Glauber dynamics of the Ising ferromagnet on the anisotropic triangular lattice

Every site of the anisotropic triangular lattice (each site has 4 slanted bonds and 2 horizontal bonds) has a spin + or −. A configuration's weight has a factor 4/3 per slanted bond with equal spins and 5/4 per horizontal bond with equal spins. At rate 1 each site is redrawn given the rest. Bound the generator's least nonzero decay rate Δ, for all large periodic systems whose sides are multiples of 6 cells.

All bounds and ranges are rounded outwards (lower limits down, upper ones up). The percentage width comes from the printed bounds.

Dobrushin's bound. A one-site difference between two coupled copies heals at rate 1. It spreads to a neighbour no faster than its influence, the total variation by which it changes that neighbour's law. So Δ ≥ 1 − Σ influence. Throughout, outside neighbours are treated as independent, even if shared or adjacent, which only adds cases. A site's law, as one neighbour (the partner) changes, with one row for each value of its odds:
other neighbours | odds +:− without the partner | P(+) if the partner is +, − | influence (decimals rounded up)
slanted bond (largest only):
slanted +++, horizontal −− | 1024:675 | 4096/6121, 256/481 | 0.1370
slanted ++−, horizontal ++ | 25:12 | 25/34, 25/41 | 175/1394
slanted ++−, horizontal +− | 4:3 | 16/25, 1/2 | 7/50
slanted ++−, horizontal −− | 64:75 | 256/481, 16/41 | 0.1420
slanted +−−, horizontal ++ | 75:64 | 25/41, 225/481 | 0.1420
slanted +−−, horizontal +− | 3:4 | 1/2, 9/25 | 7/50
slanted +−−, horizontal −− | 12:25 | 16/41, 9/34 | 175/1394
slanted −−−, horizontal ++ | 675:1024 | 225/481, 2025/6121 | 0.1370
horizontal bond (largest only):
slanted ++++, horizontal − | 1024:405 | 256/337, 4096/6121 | 0.0905
slanted +++−, horizontal + | 20:9 | 25/34, 16/25 | 81/850
slanted +++−, horizontal − | 64:45 | 16/25, 256/481 | 0.1078
slanted ++−−, horizontal + | 5:4 | 25/41, 1/2 | 9/82
slanted ++−−, horizontal − | 4:5 | 1/2, 16/41 | 9/82
slanted +−−−, horizontal + | 45:64 | 225/481, 9/25 | 0.1078
slanted +−−−, horizontal − | 9:20 | 9/25, 9/34 | 81/850
slanted −−−−, horizontal + | 405:1024 | 2025/6121, 81/337 | 0.0905
With the largest influences rounded up, 1 − (4·0.142 + 2·9/82) gives Δ ≥ 0.212.

Pairs. Minus the generator is a sum H of projectors hₓ = 1 − (conditional average over site x), which commute unless adjacent, so H² ≥ H + Σ{h,h′} over bonds. Also {h,h′} ≥ −c(h + h′), with c the two sites' maximal correlation given the rest. The largest distinct values:
bond | their odds without each other | joint weights | c²
slanted | 64:75, 64:75 | [[4096,3600], [3600,5625]] | 0.02016
horizontal | 5:4, 5:4 | [[25,16], [16,16]] | 144²/(41·32·41·32) = 81/6724
So the largest c on each bond equals the largest influence, and this gains nothing on Dobrushin.

The coefficient of h may depend on the other sites, which h leaves alone. An exact check shows {h,h′} + ah + a′h′ ≥ 0 with these a, listed by the site's odds without its partner, for partner +, −:
slanted bond: 100:27 → 0.142, 0.086; 1024:675 → 0.144, 0.133; 675:1024 → 0.133, 0.144; 64:27 → 0.148, 0.11; 64:75 → 0.137, 0.149; 75:64 → 0.149, 0.137; 25:12 → 0.154, 0.114; 27:64 → 0.11, 0.148; 27:100 → 0.086, 0.142; 4:3 → 0.147, 0.136; 12:25 → 0.114, 0.154; 3:4 → 0.136, 0.147
horizontal bond: 320:81 → 0.094, 0.068; 1024:405 → 0.096, 0.089; 405:1024 → 0.089, 0.096; 20:9 → 0.104, 0.092; 64:45 → 0.113, 0.105; 45:64 → 0.105, 0.113; 81:320 → 0.068, 0.094; 5:4 → 0.115, 0.106; 9:20 → 0.092, 0.104; 4:5 → 0.106, 0.115
Over its bonds, a site's a add up, for example, to 0.11 + 3·0.147 + 0.092 + 0.113 = 0.756 amid slanted +++−, horizontal +−; 2·0.149 + 2·0.114 + 2·0.115 = 0.756 amid slanted ++−−, horizontal ++; 2·0.136 + 2·0.136 + 0.106 + 0.106 = 0.756 amid slanted ++−−, horizontal +−; 0.133 + 3·0.137 + 2·0.105 = 0.754 amid slanted +++−, horizontal −−; 2·0.149 + 2·0.114 + 2·0.115 = 0.756 amid slanted ++−−, horizontal −−; 0.133 + 3·0.137 + 2·0.105 = 0.754 amid slanted +−−−, horizontal ++; 0.11 + 3·0.147 + 0.113 + 0.092 = 0.756 amid slanted +−−−, horizontal +−. The largest possible sum is 0.756, so Δ ≥ 0.244.

Clusters. A semidefinite program shares the products in H² among the bonds and the connected sets of k sites, so that each set's Σb{h,h′} + Σah is ≥ 0 for every boundary. Then Δ ≥ 1 − Σa, summed over the sets that contain a site.
k | shapes | boundary cases | Δ ≥ (each a constant) | Δ ≥ (each a depends on the neighbours) | unknowns in the latter | seconds
2 | 2 | 133 | 0.212 | 0.247 | 44 | 0.06
3 | 4 | 2394 | 0.220 | 0.263 | 274 | 5
Without the positive products of non-neighbours, k = 3 gives 0.261.

Upper bound. Δ ≤ ⟨H²⟩/⟨H⟩ for any test function. Take Σεₓuₓ, with u = 1, −1 on +, − and ε of one sign. With dₓ = hₓuₓ, the ratio is 1 + 2Σ_bonds Re(ε*ε′)⟨dd′⟩/Σ_sites |ε|²⟨d²⟩. Each average lies between its extremes over all boundary conditions of a surrounding patch:
patch | ⟨d²⟩ | ⟨dd′⟩ slanted | ⟨dd′⟩ horizontal | Δ ≤
10 sites (0.03 s) | 0.815 to 0.89 | −0.117 to −0.1 | −0.0902 to −0.0769 | 0.378
14 sites (0.05 s) | 0.837 to 0.881 | −0.116 to −0.104 | −0.0885 to −0.0812 | 0.344
20 sites (0.8 s) | 0.857 to 0.874 | −0.114 to −0.108 | −0.0875 to −0.0836 | 0.315
Per cell, the last is 1 + (−4·0.108 − 2·0.0836)/(0.874). So 0.263 ≤ Δ ≤ 0.315, a width of 17% of the upper bound.